A two-dimensional exciton near a dielectric interface in a magnetic field

At the distance d = 0.5 begins a medium with 3 times the permittivity, so v = 1/r − 0.5/√(r² + 1). In excitonic units the relative motion in the continuum plane has H = −½∇² + V, with V = −v + 0.005r² for equal masses and zero pseudomomentum in a field B = 0.2. Enclose E, the second level with angular momentum m = 0.

Bounds are rounded outwards (lower ones down, upper ones up), and coefficients so as to raise the parabola. Gaps and percentages come from the printed numbers.

Near 0, v ≈ 1/r − 0.5, and far out v ≈ 0.5/r + 0.25/r³. Since V ≥ −1/r, the Coulomb level with one node, n = 3/2, gives E ≥ −1²/(2·1.5²) = −2/9. V is concave in r², so it lies below the parabola −0.1547 + 0.007115r² that touches at r = 5. Its frequency is ω = √0.01423, so E ≤ −0.1547 + 3ω ≤ 0.2032.

Some values, each from the unrounded v:
r | r·v | V | parabola
0.1 | 0.950 | −9.50 | −0.155
0.3 | 0.856 | −2.85 | −0.154
0.9 | 0.666 | −0.735 | −0.149
2 | 0.553 | −0.256 | −0.126
3 | 0.526 | −0.130 | −0.0907
5 | 0.510 | 0.0231 | 0.0232
9 | 0.503 | 0.349 | 0.422
20 | 0.501 | 1.97 | 2.69

Temple's E ≥ ⟨H⟩ − variance/(ρ − ⟨H⟩) needs a floor ρ under all but two levels of m = 0. Counting nodes in a staircase below V gives ρ = 0.253.

Lehmann's and Ritz's bounds from (1 + (α − 2)r)exp(−αr), with a geometric sequence of α chosen afresh in each row. The moments (uncertified) are Ritz's, and the variance is that of the mixture with the highest Temple bound. Gaps are relative to the last ⟨v⟩.
functions | first α | ratio | ⟨r⟩ | ⟨v⟩ | variance | lower | upper | gap/⟨v⟩ | seconds, given the α
2 | 0.63 | 3 | 3.66 | 0.277 | 0.0025 | 0.002 | 0.014 | 0.043 | 0.03
3 | 0.88 | 1.2 | 3.43 | 0.280 | 4.0e-4 | 0.0062 | 0.0078 | 0.0057 | 0.04
4 | 1 | 1.2 | 3.40 | 0.284 | 2.8e-4 | 0.00679 | 0.00741 | 0.0022 | 0.04
6 | 0.6 | 1.2 | 3.41 | 0.282 | 2.3e-5 | 0.007178 | 0.007255 | 2.7e-4 | 0.05
9 | 0.5 | 1.2 | 3.41 | 0.282 | 5.0e-7 | 0.0072367 | 0.0072387 | 7.1e-6 | 0.07
13 | 0.7 | 1.2 | 3.41 | 0.282 | 7.5e-8 | 0.00723817 | 0.00723844 | 9.6e-7 | 0.1
18 | 0.3 | 1.2 | 3.41 | 0.282 | 4.3e-9 | 0.007238373 | 0.007238391 | 6.4e-8 | 0.1

So 0.007238373 ≤ E ≤ 0.007238391. Half of the variance comes from r < 7.8 with two functions, and from r < 16 with 18. Relative to ⟨v⟩, the earlier lower bound falls short of the best upper one by 81% (Coulomb).

Some low levels:
m, level | parabola | lower | upper
0, 1 | −0.159 | −1.55717 | −1.55716
1, 1 | 0.0749 | 0.01650 | 0.01651
0, 2 | 0.2032 | 0.00723 | 0.00724
2, 1 | 0.2032 | 0.18399 | 0.18400
1, 2 | 0.3179 | 0.25028 | 0.25032
0, 3 | 0.4274 | 0.26244 | 0.26247
So 2p lies at least 0.00926 above 2s.